Certifying the spin gap of a C₁₂H₁₀ dication with one square and one pentagon in the Hubbard model

The neutral parent is C₁₂H₁₀, with the SMILES [CH2]C(=C)C1=CC(=C2C=CC=C2)[CH]1. Its 12 carbons, numbered in that order, have one π orbital each, and the 13 bonds are 1–2–3, 4–5–…–11, 2–4, 4–12, 6–12 and 7–11. The Hamiltonian is H = −t Σ hᵢⱼ + U Σ nᵢ↑nᵢ↓, where hᵢⱼ = Σσ (c†ᵢσ cⱼσ + h.c.) hops along a bond. Here t = 1 and U = 3, so energies are in units of t.

For 10 π electrons in this finite lattice model, E(S) is the lowest energy with total spin S. Which spin lies lowest, and by how much?

Bounds are rounded outwards (lower ones down, upper ones up). Gaps and ratios come from the rounded numbers.

The Hückel levels are −2.401, −2, −1.456, −0.746, −0.618, 0 (twice), 0.139, 1.289, 1.618, 1.805 and 2.371, so 10 free electrons close a shell below a gap of 0.618. The table has the first four of the six possible spins.

S | multiplets | free electrons | E(S) ≤ (Lanczos vector)
0 | 169,884 | −14.44 | −9.4972
1 | 283,140 | −13.82 | −9.4814
2 | 141,570 | −13.08 | −9.3420
3 | 30,030 | −11.48 | −8.4652

The trial states suggest Δ = E(1) − E(0) ≈ 0.0158, but a positive lower bound on Δ needs a lower bound on E(1) above −9.4972. We minimize ⟨H⟩ over moments for which ⟨A†B⟩ is a positive semidefinite matrix, and verify the dual solution in interval arithmetic. The sector enters as ⟨A†Z⟩ = 0 for Z = Σnᵢ − 10 and the total Sᶻ − S and S⁺, which annihilate a multiplet's top state. Moments are averaged over the eight permutations of the atoms that preserve H. Rung 0 draws A and B from 1, cᵢσ, nᵢ, nᵢ↑nᵢ↓, cᵢ↑cᵢ↓ and the spins Sᵢ, and each later rung adds a family, all together with adjoints, spin-rotated images and i ↔ j.

rung | added | moments | seconds | E(0) ≥ | E(1) ≥ | Δ ≥ | Δ ≤
0 | – | 243 and 441 | 0.5 | −14.2290 | −13.8148 | −4.3176 | 4.7476
1 | nᵢ↓cᵢ↑ on the 12 atoms | 338 and 631 | 0.5 | −10.9731 | −10.7751 | −1.2779 | 1.4917
2 | Sᶻᵢcⱼ↑ + S⁻ᵢcⱼ↓ on the 13 bonds | 668 and 1316 | 3.1 | −10.1909 | −10.1161 | −0.6189 | 0.7095
3 | Sᶻᵢcₖ↑ + S⁻ᵢcₖ↓ on the 16 pairs i, k two bonds apart | 1282 and 2681 | 15 | −9.9313 | −9.8925 | −0.3953 | 0.4499
4 | c†ⱼ↓cᵢ↑cᵢ↓ on the 13 bonds | 1961 and 4094 | 40 | −9.9058 | −9.8667 | −0.3695 | 0.4244

No rung proves Δ > 0: the last leaves 0.3853 between the bounds on E(1), which is 24 times the expected gap. The differences of each rung's two lower bounds, 0.1980, 0.0748, 0.0388 and 0.0391 from rung 1 on, are only estimates. At rung 2, a rotation-invariant mixture with only ⟨S²⟩ ≥ 2 has 668 moments and gives E(1) ≥ −10.1909, a loss of 0.0748. Keeping Sᶻ = 1 but dropping the condition on S⁺ gives −10.1161, with no loss at these digits.

Some uncertified moments at rung 4, beside the symmetry-averaged trial states', are:

moment | S = 0, optimum | S = 0, trial | S = 1, optimum | S = 1, trial
⟨Sᶻ₁⟩ | 0.000 | 0.000 | 0.199 | 0.292
⟨Sᶻ₂⟩ | 0.000 | 0.000 | −0.025 | −0.070
⟨Sᶻ₄⟩ | 0.000 | 0.000 | −0.003 | −0.008
⟨Sᶻ₅⟩ | 0.000 | 0.000 | 0.132 | −0.004
⟨Sᶻ₆⟩ | 0.000 | 0.000 | −0.017 | −0.015
⟨Sᶻ₇⟩ | 0.000 | 0.000 | 0.021 | −0.024
⟨Sᶻ₈⟩ | 0.000 | 0.000 | 0.132 | 0.229
⟨Sᶻ₉⟩ | 0.000 | 0.000 | 0.049 | 0.042
⟨h₁₂⟩ | 1.084 | 1.068 | 1.066 | 1.073
⟨h₂₄⟩ | 0.816 | 0.819 | 0.843 | 0.801
⟨h₄₅⟩ | 0.915 | 0.946 | 0.901 | 0.951
⟨h₅₆⟩ | 0.825 | 0.804 | 0.826 | 0.796
⟨h₆₇⟩ | 1.041 | 1.105 | 1.033 | 1.110
⟨h₇₈⟩ | 0.874 | 0.902 | 0.874 | 0.900
⟨h₈₉⟩ | 1.029 | 0.901 | 1.016 | 0.902
⟨h₉,₁₀⟩ | 1.044 | 1.249 | 1.055 | 1.251
electrons per orbital at −0.746 | 1.516 | 1.764 | 1.465 | 1.776
electrons per orbital at −0.618 | 1.158 | 0.996 | 1.121 | 0.995
electrons per orbital at 0.000 | 0.619 | 0.545 | 0.676 | 0.545
electrons per orbital at 0.139 | 0.213 | 0.176 | 0.199 | 0.159

For other values of U the first rungs give these lower bounds on Δ.

U | E(0) ≤ | E(1) ≤ | difference | rung 1 | rung 2
1 | −12.321 | −12.031 | 0.290 | 0.006 | 0.127
2 | −10.615 | −10.597 | 0.018 | −0.795 | −0.387
4 | −8.644 | −8.627 | 0.017 | −1.660 | −0.801
8 | −6.774 | −6.777 | −0.003 | −2.473 | −1.131
16 | −5.561 | −5.589 | −0.028 | −2.897 | −1.256